Which solvable potential comes closest to a Cornell potential with a softened coupling for charmonium?

In the continuum in three dimensions, H = −0.625∇² + V(r), in GeV and GeV⁻¹, for two quarks of mass 1.6, with V(r) = −0.6(1 − e^(−r))/r + 0.16r. With n radial nodes, bound the levels (n = 0, ℓ = 0), (n = 0, ℓ = 1), (n = 0, ℓ = 2) and (n = 1, ℓ = 1) by pointwise comparison with solvable potentials. Errors, in brackets, are relative to the kinetic energy.

Bounds are rounded outwards (lower ones down, upper ones up). Errors and the gap come from the printed numbers.

Let U be V plus the centrifugal term. If U − W ≥ c everywhere, min–max puts each level above c plus W's level, and U − W ≤ c puts it below. Each c is proved in interval arithmetic, for rounded parameters. Only some of the forms tried are listed. On each side the last is the best, leaving aside any that barely improves on a simpler one. Errors are measured from the middle of the node count's interval.

For n = 0, ℓ = 0, U = −0.6(1 − e^(−r))/r + 0.16r, and a validated node count gives 0.3332 < E < 0.3333, with a kinetic energy near 0.254.
- The Coulomb form, W = 0.625[s(s − 1)/r² − b/r], has the level 0.625[−b²/(2n + 2s)²]. With s = 1 and b = 1.19: W = −0.74375/r and U − W ≥ 0.4209, tightest at r ≈ 1.7. Adding 0.625[−(1.19/2)²] ≈ −0.2213 gives E ≥ 0.199 (53%).
- The Pöschl–Teller form, W = 0.625[α²s(s − 1)/sinh²(αr) − α²b(b + 1) sech²(αr)], has the level 0.625[−α²(b − s − 2n)²] if b > s + 2n. With α = 0.35, s = 0.93 and b = 3.08: W = −0.00498421875/sinh²(0.35r) − 0.962115 sech²(0.35r) and U − W ≥ 0.6668, tightest at r ≈ 0.77 and 2.9. Adding 0.625[−(0.35·2.15)²] ≈ −0.3539 gives E ≥ 0.312 (8.4%).
- From below, the search found no gain from moving s away from 1 in the Coulomb form.
- The oscillator form, W = 0.625[s(s − 1)/r² + b²r²], has the level 0.625[b(4n + 2s + 1)]. With s = 1 and b = 0.288: W = 0.05184r² and U − W ≤ −0.1409, tightest at r ≈ 2.3. Adding 0.625[0.288·3] ≈ 0.5400 gives E ≤ 0.400 (26%).
- The trigonometric Rosen–Morse form, W = 0.625[s(s − 1)α²/sin²(αr) − bα cot(αr)], has the level 0.625[−b²/(2n + 2s)² + α²(n + s)²] inside a wall at π/α. With α = 0.5, s = 1.36 and b = 1.39: W = 0.0765/sin²(0.5r) − 0.434375 cot(0.5r) and U − W ≤ 0.2439, tightest at r ≈ 0.94 and 3.0. Adding 0.625[0.68² − (1.39/2.72)²] ≈ 0.1258 gives E ≤ 0.370 (14%).
- From above, the search found no gain from moving s away from 1 in the oscillator form.
The gap is 23%. This is how far the two best curves lie from U:
r | 0.54 | 1.1 | 2 | 3.2 | 4.5
probability inside r | 2% | 14% | 48% | 85% | 98%
Pöschl–Teller, below | 0.0224 | 0.0098 | 0.0132 | 0.0027 | 0.0739
trigonometric Rosen–Morse, above | 0.1269 | 0.0033 | 0.0124 | 0.0010 | 0.1328

For n = 0, ℓ = 1, U = −0.6(1 − e^(−r))/r + 0.16r + 1.25/r², and a validated node count gives 0.66112 < E < 0.66113, with a kinetic energy near 0.335.
- Coulomb, with s = 2 and b = 2.81: W = 1.25/r² − 1.75625/r and U − W ≥ 0.8738, tightest at r ≈ 2.8. Adding 0.625[−(2.81/4)²] ≈ −0.3084 gives E ≥ 0.565 (29%).
- Pöschl–Teller, with α = 0.2, s = 1.82 and b = 6.6: W = 0.03731/sinh²(0.2r) − 1.254 sech²(0.2r) and U − W ≥ 1.22432, tightest at r ≈ 1.8 and 4.2. Adding 0.625[−(0.2·4.78)²] ≈ −0.57121 gives E ≥ 0.6531 (2.4%).
- Oscillator, with s = 2 and b = 0.222: W = 1.25/r² + 0.0308025r² and U − W ≤ 0.0176, tightest at r ≈ 3.3. Adding 0.625[0.222·5] ≈ 0.6938 gives E ≤ 0.712 (15%).
- Trigonometric Rosen–Morse, with α = 0.31, s = 2.54 and b = 3.08: W = 0.234940475/sin²(0.31r) − 0.59675 cot(0.31r) and U − W ≤ 0.5139, tightest at r ≈ 1.8 and 4.3. Adding 0.625[0.7874² − (3.08/5.08)²] ≈ 0.1578 gives E ≤ 0.672 (3.2%).

For n = 0, ℓ = 2, U = −0.6(1 − e^(−r))/r + 0.16r + 3.75/r², and a validated node count gives 0.92367 < E < 0.92368, with a kinetic energy near 0.403.
- Coulomb, with s = 3 and b = 4.66: W = 3.75/r² − 2.9125/r and U − W ≥ 1.2199, tightest at r ≈ 3.9. Adding 0.625[−(4.66/6)²] ≈ −0.3770 gives E ≥ 0.842 (20%).
- Pöschl–Teller, with α = 0.15, s = 2.76 and b = 9.86: W = 0.06831/sinh²(0.15r) − 1.505806875 sech²(0.15r) and U − W ≥ 1.62811, tightest at r ≈ 2.7 and 5.1. Adding 0.625[−(0.15·7.1)²] ≈ −0.70889 gives E ≥ 0.9192 (1.1%).
- Oscillator, with s = 3 and b = 0.188: W = 3.75/r² + 0.02209r² and U − W ≤ 0.142, tightest at r ≈ 4.3. Adding 0.625[0.188·7] ≈ 0.8225 gives E ≤ 0.965 (10%).
- Trigonometric Rosen–Morse, with α = 0.24, s = 3.72 and b = 4.81: W = 0.3642624/sin²(0.24r) − 0.7215 cot(0.24r) and U − W ≤ 0.69233, tightest at r ≈ 2.7 and 5.3. Adding 0.625[0.8928² − (4.81/7.44)²] ≈ 0.23695 gives E ≤ 0.9293 (1.4%).

For n = 1, ℓ = 1, U = −0.6(1 − e^(−r))/r + 0.16r + 1.25/r², and a validated node count gives 1.0861 < E < 1.0862, with a kinetic energy near 0.451.
- Coulomb, with s = 2 and b = 4.69: W = 1.25/r² − 2.93125/r and U − W ≥ 1.2248, tightest at r ≈ 3.9. Adding 0.625[−(4.69/6)²] ≈ −0.3819 gives E ≥ 0.842 (54%).
- Pöschl–Teller, with α = 0.16, s = 1.83 and b = 9.56: W = 0.0243024/sinh²(0.16r) − 1.6152576 sech²(0.16r) and U − W ≥ 1.5958, tightest at r ≈ 1.6 and 5.9. Adding 0.625[−(0.16·5.73)²] ≈ −0.5253 gives E ≥ 1.070 (3.6%).
- Oscillator, with s = 2 and b = 0.168: W = 1.25/r² + 0.01764r² and U − W ≤ 0.2404, tightest at r ≈ 5.1. Adding 0.625[0.168·9] ≈ 0.9450 gives E ≤ 1.186 (22%).
- Trigonometric Rosen–Morse, with α = 0.25, s = 2.76 and b = 4.2: W = 0.18975/sin²(0.25r) − 0.65625 cot(0.25r) and U − W ≤ 0.752, tightest at r ≈ 1.8 and 6.3. Adding 0.625[0.94² − (4.2/7.52)²] ≈ 0.3573 gives E ≤ 1.110 (5.3%).

By these comparisons, the step from (n = 0, ℓ = 2) up to (n = 1, ℓ = 1) is between 0.140 and 0.191, which proves their order.